16 bosons with Coulomb and linear forces in 2D

In the 2D continuum (ħ = 1), 16 bosons have H = Σ pᵢ²/2 + Σ (−1/rᵢⱼ + 2rᵢⱼ), with 120 pairs. Bound the lowest energy E at zero total momentum.

Final and intermediate bounds are rounded outwards (lower ones down, upper ones up), with their coefficients rounded in the safe direction. Gaps come from the printed numbers.

1. Hall and Post's identity. At zero total momentum Σ pᵢ² = Σ (pᵢ − pⱼ)²/16, so H is 1/8 of a sum over pairs of h = −∇² − 8/r + 16r.

2. A Coulomb envelope. Positive powers of r are convex in 1/r, so they lie above their tangents, and −∇² − g/r ≥ −g²/(2ℓ + 1)² at angular momentum ℓ.
Touching at r = 0.06, h ≥ −∇² + 1.92 − 8.0576/r ≥ 1.92 − 8.0576²/1 ≥ −63.01.
So E ≥ 15(−63.01) ≥ −945.2.

3. Local energies. If φu > 0 and Q = r(h − ε)(φu)/φ ≥ 0, then h ≥ ε at that angular momentum, by Barta's inequality. The polynomial u is the series solution of Q = 0, cut off and rounded down.
ε = −62.26, φ = exp(−9.1r): Q = −ru″ − (1 − 18.2r)u′ + (1.1 − 20.55r + 16r²)u.
Then u = 1 + 1.1r gives Q ≥ 0.68r − 6.61r² + 17.6r³ ≥ 0, as 6.61² ≤ 4·0.68·17.6.
Hence E ≥ 15(−62.26) = −933.9.

4. A trial state. With all 16 in exp(−r²/2), the relative motion has the oscillator energy 15, half of it kinetic, and Σ⟨1/rᵢⱼ⟩ = 120·√(π/2) ≥ 150.39 and Σ⟨rᵢⱼ⟩ = 120·√(π/2) ≤ 150.40.

5. The upper bound. Stretching that state by t gives ⟨H⟩ ≤ 15/(2t²) − 150.39/t + 300.8t. At t = 0.098, E ≤ −724.1.

Result: −933.9 ≤ E ≤ −724.1. Relative to the trial state's kinetic energy, (15/2)/0.098² ≈ 781, the gaps are 28.3% (Coulomb envelope) and 26.9% (last polynomial). The pair's numerical solution, which guided each ε, would give −930.3 (uncertified).

Second case. 16 bosons have H = Σ pᵢ²/2 + Σ (−1/rᵢⱼ + 5rᵢⱼ), with 120 pairs.

1. Hall and Post's identity. At zero total momentum Σ pᵢ² = Σ (pᵢ − pⱼ)²/16, so H is 1/8 of a sum over pairs of h = −∇² − 8/r + 40r.

2. A Coulomb envelope.
Touching at r = 0.06, h ≥ −∇² + 4.8 − 8.144/r ≥ 4.8 − 8.144²/1 ≥ −61.53.
So E ≥ 15(−61.53) ≥ −923.0.

3. Local energies.
ε = −59.5, φ = exp(−9.6r): Q = −ru″ − (1 − 19.2r)u′ + (1.6 − 32.66r + 40r²)u.
Then u = 1 + 1.6r gives Q ≥ 0.62r − 12.3r² + 64r³ ≥ 0, as 12.3² ≤ 4·0.62·64.
Hence E ≥ 15(−59.5) = −892.5.

4. A trial state. As in the last case.

5. The upper bound. Stretching that state by t gives ⟨H⟩ ≤ 15/(2t²) − 150.39/t + 752t. At t = 0.095, E ≤ −680.5.

Result: −892.5 ≤ E ≤ −680.5. Relative to the trial state's kinetic energy, (15/2)/0.095² ≈ 831, the gaps are 29.2% (Coulomb envelope) and 25.5% (last polynomial). The pair's numerical solution would give −887.0 (uncertified).

Third case. 16 bosons have H = Σ pᵢ²/2 + Σ (−1/rᵢⱼ + 12rᵢⱼ), with 120 pairs.

1. Hall and Post's identity. At zero total momentum Σ pᵢ² = Σ (pᵢ − pⱼ)²/16, so H is 1/8 of a sum over pairs of h = −∇² − 8/r + 96r.

2. A Coulomb envelope.
Touching at r = 0.06, h ≥ −∇² + 11.52 − 8.3456/r ≥ 11.52 − 8.3456²/1 ≥ −58.2.
So E ≥ 15(−58.2) = −873.

3. Local energies.
ε = −56, φ = exp(−10r): Q = −ru″ − (1 − 20r)u′ + (2 − 44r + 96r²)u.
Then u = 1 + 2r gives Q ≥ 8r² + 192r³ ≥ 0.
ε = −53.0, φ = exp(−12r): Q = −ru″ − (1 − 24r)u′ + (4 − 91r + 96r²)u.
Then u = 1 + 4r + 5.25r² gives Q ≥ 5r² − 93.75r³ + 504r⁴ ≥ 0, as 93.75² ≤ 4·5·504.
The first polynomial gives E ≥ 15(−56) = −840, and the last E ≥ 15(−53.0) = −795.

4. A trial state. As in the last case.

5. The upper bound. Stretching that state by t gives ⟨H⟩ ≤ 15/(2t²) − 150.39/t + 1804.8t. At t = 0.09, E ≤ −582.

Result: −795 ≤ E ≤ −582. Relative to the trial state's kinetic energy, (15/2)/0.09² ≈ 926, the gaps are 31.4% (Coulomb envelope), 27.9% (first polynomial) and 23.0% (last polynomial). The pair's numerical solution would give −790 (uncertified).